The 6hπ level of LiH³⁺ at R = 5 bohr

An electron in ℝ³ has H = −½Δ − 3/r_A − 1/r_B in atomic units, with A and B fixed 5 apart. In ξ = (r_A+r_B)/5 and η = (r_B−r_A)/5, 6hπ has axial angular momentum m = 1, no node in ξ and 4 nodes in η. We enclose the 6hπ eigenvalue E.

Bounds are rounded outwards (lower ones down, upper ones up). Gaps and percentages come from the printed numbers, unless stated otherwise.

At R = 0 the level is the 6h state of charge 4, at −2/9. 2pπ, 3dπ, 4fπ, 5gπ and 6hπ never cross, so at large R they end at −9/8 (n = 2 on A), −1/2 (n = 3 on A), −9/32 (n = 4 on A), −9/50 (n = 5 on A) and −1/8 (n = 2 on B) (in a tie B's state is lower, as it feels the larger neighbour), 6hπ with parabolic numbers n₁ = 0, n₂ = 0. The united-atom series −2/9 − (2/6435)R² estimates −0.22999, without proof.

With E = −(2/25)p², 2r_Ar_B(H−E) splits into
X = −∂(ξ²−1)∂ + 1/(ξ²−1) + p²(ξ²−1) − 20ξ on ξ > 1 and Y = −∂(1−η²)∂ + 1/(1−η²) + p²(1−η²) − 10η on |η| < 1.
Let α be X's lowest eigenvalue, and β Y's fifth. Both grow with p, and they cancel at the p of 6hπ. So any p and λ with α ≥ λ ≥ −β prove E ≥ −(2/25)p², and the reverse inequalities prove the reverse.

For a lower bound take p = 1.73 and λ = −31.7, and put ν = 20/2p = 1000/173 and x = 3.46(ξ−1). Expand in Laguerre functions, f = √x e^(−x/2) Σ cₖLₖ⁽¹⁾(x), whose squared norms go as the binomials C(k+1,1). X is the diagonal 6.92(k+1) − ν(ν−1) − 20, plus D†D with D = x d/dx + x/2 − 827/173, minus 1.73/(x+6.92). D†D is a sum of squares that link neighbouring k. The last term is −1/4 plus more squares, since f²x/(x+6.92) is the minimum of (f−d)² + xd²/6.92 over a second series d with coefficients dₖ. Dropping the squares that reach k ≥ 3 can only lower X + 31.7. It leaves a diagonal tail ≥ 11.4 and this form, exact in the proof and rounded here:
−9.262c₀² − 4.684c₁² + 13.73c₂² + (4.280c₀ + 2c₁)² + 2(3.280c₁ + 3c₂)² + 0.25(c₀ − d₀)² + 0.5(c₁ − d₁)² + 0.75(c₂ − d₂)² + 0.07225(d₀ − d₁)² + 0.2168(d₁ − d₂)².
Gaussian elimination, here and below on the exact form, gives the pivots 0.322 (d₀), 9.12 (c₀), 0.772 (d₁), 13.0 (c₁), 0.905 (d₂), 2.43 (c₂). Each negative one counts an eigenvalue under λ, and with no negative pivot, α ≥ −31.7.

On series Σ (2l+1)uₗPₗ⁽¹⁾(η) of associated Legendre functions, Y − 31.7 has the form Σ C(l+1,2)[(2l+1)(l²+l−41.7)uₗ² + 10(l+2)(uₗ−uₗ₊₁)² + 2.9929(l+2)(l+3)(uₗ−uₗ₊₂)²/(2l+3)]. Dropping the squares that reach l ≥ 9 leaves a tail ≥ 48.3 and this symmetric 8×8 band matrix:
l | diagonal | to l+1 | to l+2 | pivot
1 | −81.92 | −30 | −7.183 | −81.9
2 | −359.8 | −120 | −25.65 | −349
3 | −760.4 | −300 | −59.86 | −720
4 | −913.1 | −600 | −114.3 | −793
5 | −27.25 | −1050 | −193.4 | 396
6 | 3228 | −1680 | −301.7 | 880
7 | 10399 | −2520 | – | 5041
8 | 21365 | – | – | 19157
With 4 negative pivots, β ≥ 31.7 and E ≥ −(2/25)(1.73)² ≥ −0.240.

For an upper bound keep every square, but set the coefficients with k ≥ 3 or l ≥ 9 to zero, which can only raise α and β. At p = 1.67, λ = −32 and ν = 1000/167, X + 32 gives
−11.44c₀² − 9.517c₁² + 5.765c₂² + (4.488c₀ + 2c₁)² + 2(3.488c₁ + 3c₂)² + 3(2.488c₂)² + 0.25(c₀ − d₀)² + 0.5(c₁ − d₁)² + 0.75(c₂ − d₂)² + 0.07485(d₀ − d₁)² + 0.2246(d₁ − d₂)² + 0.4491d₂²,
which is about −1.1 at (d₀, c₀, d₁, c₁, d₂, c₂) = (1, 2, −1, −2, 0, 1), so α < −32. Y − 32 gives Σ C(l+1,2)[(2l+1)(l²+l−42)uₗ² + 10(l+2)(uₗ−uₗ₊₁)² + 2.7889(l+2)(l+3)(uₗ−uₗ₊₂)²/(2l+3)]:
l | diagonal | to l+1 | to l+2 | pivot
1 | −83.31 | −30 | −6.693 | −83.3
2 | −366.1 | −120 | −23.90 | −355
3 | −777.5 | −300 | −55.78 | −738
4 | −949.6 | −600 | −106.5 | −832
5 | −94.02 | −1050 | −180.2 | 311
6 | 3118 | −1680 | −281.1 | 72.2
7 | 10674 | −2520 | – | −59222
8 | 25342 | – | – | 26389
With 5 negative pivots, β < 32 and E < −0.223.

Keeping N Laguerre and L Legendre terms, and tuning p, gives these bounds on E. The spreads are the distances between the two bounds on α, and on β, at the true p.
N | L | α spread | β spread | lower | upper | gap/(−E) | time
0 | 0 | – | – | −0.566 | none | – | 7 ms
2 | 6 | 8 | 2 | −0.276 | −0.193 | 36% | 9 ms
3 | 8 | 1 | 0.01 | −0.237 | −0.225 | 5.2% | 10 ms
4 | 8 | 0.06 | 0.01 | −0.23091 | −0.23036 | 0.24% | 8 ms
5 | 10 | 0.0001 | 8×10⁻⁶ | −0.2306032 | −0.2306021 | 0.00048% | 10 ms
6 | 10 | 5×10⁻⁷ | 8×10⁻⁶ | −0.230602748 | −0.230602685 | 2.7×10⁻⁵% | 10 ms
6 | 12 | 5×10⁻⁷ | 1×10⁻⁹ | −0.2306026903 | −0.2306026864 | 1.7×10⁻⁶% | 9 ms
The first row, with no squares, solves 4p + 10/p − 100/p² = 0.25. With long cuts but one whole group of squares omitted, the bound is −0.355 without 10(1−η) (54% too low), −0.318 without D†D (38% too low), −0.244 without p²(1−η²) (5.8% too low) and −0.23156 without the differences of the dₖ (0.42% too low). The estimate −0.22999 was 0.27% too high.

Uncertified, the eigenfunctions of X and Y for 6hπ have ⟨ξ⟩ = 3.176, ⟨ξ²⟩ = 10.97, ⟨η⟩ = −0.076 and ⟨η²⟩ = 0.485. So ⟨1/r_A⟩ = (2/5)(3.176 − 0.076)/(10.97 − 0.485) = 0.118, ⟨1/r_B⟩ = (2/5)(3.176 + 0.076)/(10.97 − 0.485) = 0.124. Their unrounded values give ⟨−½Δ⟩ = 0.249 and, by the virial theorem, dE/dR = −0.0036.

Changing B's charge at R = 5, cuts that reach a gap of 0.01% before rounding give:
Z_B | p | N | L | E
0 | 1.3 | 5 | 9 | [−0.12501, −0.12499]
0.25 | 1.4 | 5 | 9 | [−0.14804, −0.14803]
0.5 | 1.5 | 5 | 9 | [−0.17327, −0.17326]
0.75 | 1.6 | 5 | 9 | [−0.20077, −0.20076]
1 | 1.7 | 5 | 9 | [−0.23061, −0.23060]
1.25 | 1.8 | 5 | 9 | [−0.26286, −0.26284]
1.5 | 1.9 | 5 | 9 | [−0.29759, −0.29757]